Casimir bounds for Cr₄V as a bow tie

Site 1 is V⁴⁺ (s = 1/2); sites 2, 3, 4, 5 are Cr³⁺ (s = 3/2). H = Σ J Sᵢ·Sⱼ over 6 bonds (model values, cm⁻¹):
J = 20 on 1–2, 1–3, 1–4, 1–5
J = 12 on 2–3, 4–5
Bound E₀, the lowest of its 512 energies, by splitting H into solvable pieces.

Bounds are rounded outwards (lower ones down, upper ones up). Gaps, the slack and its shares come from the printed numbers.

If H is a sum of pieces, E₀ is at least the sum of their lowest eigenvalues. S(A) sums the spins on the sites A, so S(A)² = Σ s(s+1) + 2Σ Sᵢ·Sⱼ. Two such spins of sizes a and b, coupled to c (written a ⊗ b → c), have S(A)·S(B) = [c(c+1) − a(a+1) − b(b+1)]/2. Images are under the 8 symmetries generated by (4 5), (2 3) and (2 4)(3 5).

Minimizing each bond, E₀ ≥ −4×20×(1/2)×(3/2 + 1) − 2×12×(3/2)×(3/2 + 1) = −190. That would need S₁·S(2,3,4,5) = −4×1.25 = −5, below its minimum −3.5.

A star is a site with some of its neighbours. A linear program shares the couplings among stars:
  14 S₁·S(2,3,4,5) ≥ −14×(1/2)×(6 + 1) = −49
  6 S₂·S(1,3) ≥ −6×(3/2)×(2 + 1) = −27; likewise S₃·S(1,2), S₄·S(1,5) and S₅·S(1,4)
Pairs in several pieces get their full J: 14 + 6 = 20 on 1–2; 2×6 = 12 on 2–3 (and pairs equivalent by symmetry). So E₀ ≥ −49 − 4×27 = −157. No weights do better: ⟨Sᵢ·Sⱼ⟩ = −0.875 on 1–2, 1–3, 1–4, 1–5; −3.625 on 2–3, 4–5 obeys all such inequalities at this energy. But it makes S(1,2,3)² = 8.25 + 2×(−2×0.875 − 3.625) = −2.5, below its minimum 0.75.

Adding triangles:
  8 S₁·S(2,3,4,5) ≥ −8×(1/2)×(6 + 1) = −28
  6 S(1,2,3)² ≥ 6×(1/2)×(3/2) = 4.5; likewise S(1,4,5)²
Pairs in several pieces get their full J: 12 + 8 = 20 on 1–2 (and pairs equivalent by symmetry). Subtract the squares' s(s+1) terms, 12×0.75 + 24×3.75 = 99. So E₀ ≥ −28 + 2×4.5 − 99 = −118.

S(A)², S(B)² and S(A)·S(B) commute, so mixed pieces are solvable too, bonded or not:
  14.3 S₁·S(2,3,4,5) + 1.8 S(2,3,4,5)² is least at 1/2 ⊗ 1 → 1/2: 14.3×(−1) + 1.8×2 = −10.7
  −1.8 S(2,3)·S(1,4,5) + 0.45 S(2,3)² + 3.75 S(1,4,5)² is least at 1 ⊗ 1/2 → 3/2: −1.8×0.5 + 0.45×2 + 3.75×0.75 = 2.8125 [2 images]
Pairs in several pieces get their full J: 14.3 + 7.5 − 1.8 = 20 on 1–2; 7.5 + 3.6 + 0.9 = 12 on 2–3; 3.6 − 2×1.8 = 0 on 2–4 (and pairs equivalent by symmetry). Subtract the squares' s(s+1) terms, 7.5×0.75 + 24×3.75 = 95.625. So E₀ ≥ −10.7 + 2×2.8125 − 95.625 = −100.7.

Any state's mean energy bounds E₀ from above. A collinear state with 2, 4 down frustrates 1–3, 1–5 and gives −2×27 − 2×15 + 2×15 = −54. In a coupled state Sᵢ acts as gᵢS(A) (projection theorem), with g = 1 at first. Joining A to B adds the energy K times the product S(A)·S(B), where K = Σ J gᵢgⱼ over the bonds between them:
  S₂ with S₃, 3/2 ⊗ 3/2 → 1: product (2 − 3.75 − 3.75)/2 = −2.75, K = 12, energy −33; g scales by 1/2 and 1/2.
  S₄ with S₅, 3/2 ⊗ 3/2 → 0: product (0 − 3.75 − 3.75)/2 = −3.75, K = 12, energy −45.
  S₁ with S(2,3), 1/2 ⊗ 1 → 1/2: product (0.75 − 0.75 − 2)/2 = −1, K = 2×20×(1/2) = 20, energy −20.
So E₀ ≤ −33 − 45 − 20 = −98, with S = 1/2 carried by S(1,2,3).

method | certified E₀ | relative gap to −98.000
6 bonds | ≥ −190.000 | 94%
+ 15 stars | ≥ −157.000 | 60%
+ 2 triangles | ≥ −118.000 | 20%
3 pieces as above | ≥ −100.700 | 2.8%
best mixed pieces found (<0.1 s) | ≥ −100.667 | 2.7%
SDP, ⟨O†O⟩ ≥ 0 for O linear in the spins (3 moments, <0.1 s) | ≥ −115.001 | 17%
SDP, O quadratic (13 moments, <0.1 s) | ≥ −100.993 | 3.1%
collinear | ≤ −54.000 | 45%
coupled | ≤ −98.000 | 0
diagonalization (blocks ≤ 21, <0.1 s) | −98.0001 to −97.9999 | <0.001%

Uncertified ⟨Sᵢ·Sⱼ⟩, averaged over images, in one of the degenerate ground states (coupled state in brackets): −0.25 (−0.25) on 1–2, −3.25 (−3.25) on 2–3. The last split's slack, −98 + 100.7 = 2.7, divides among its pieces by how far their means in that state (from unrounded correlations) exceed their minima:
piece | mean | minimum | share with images
−1.8 S(2,3)·S(1,4,5) + 0.45 S(2,3)² + 3.75 S(1,4,5)² | 4.16 | 2.8125 | 100%
14.3 S₁·S(2,3,4,5) + 1.8 S(2,3,4,5)² | −10.7 | −10.7 | 0%

Diagonalization finds S = 1/2 for the ground state. It puts other total spins, led by 3/2, above −96.001, so at least 1.999 cm⁻¹ higher.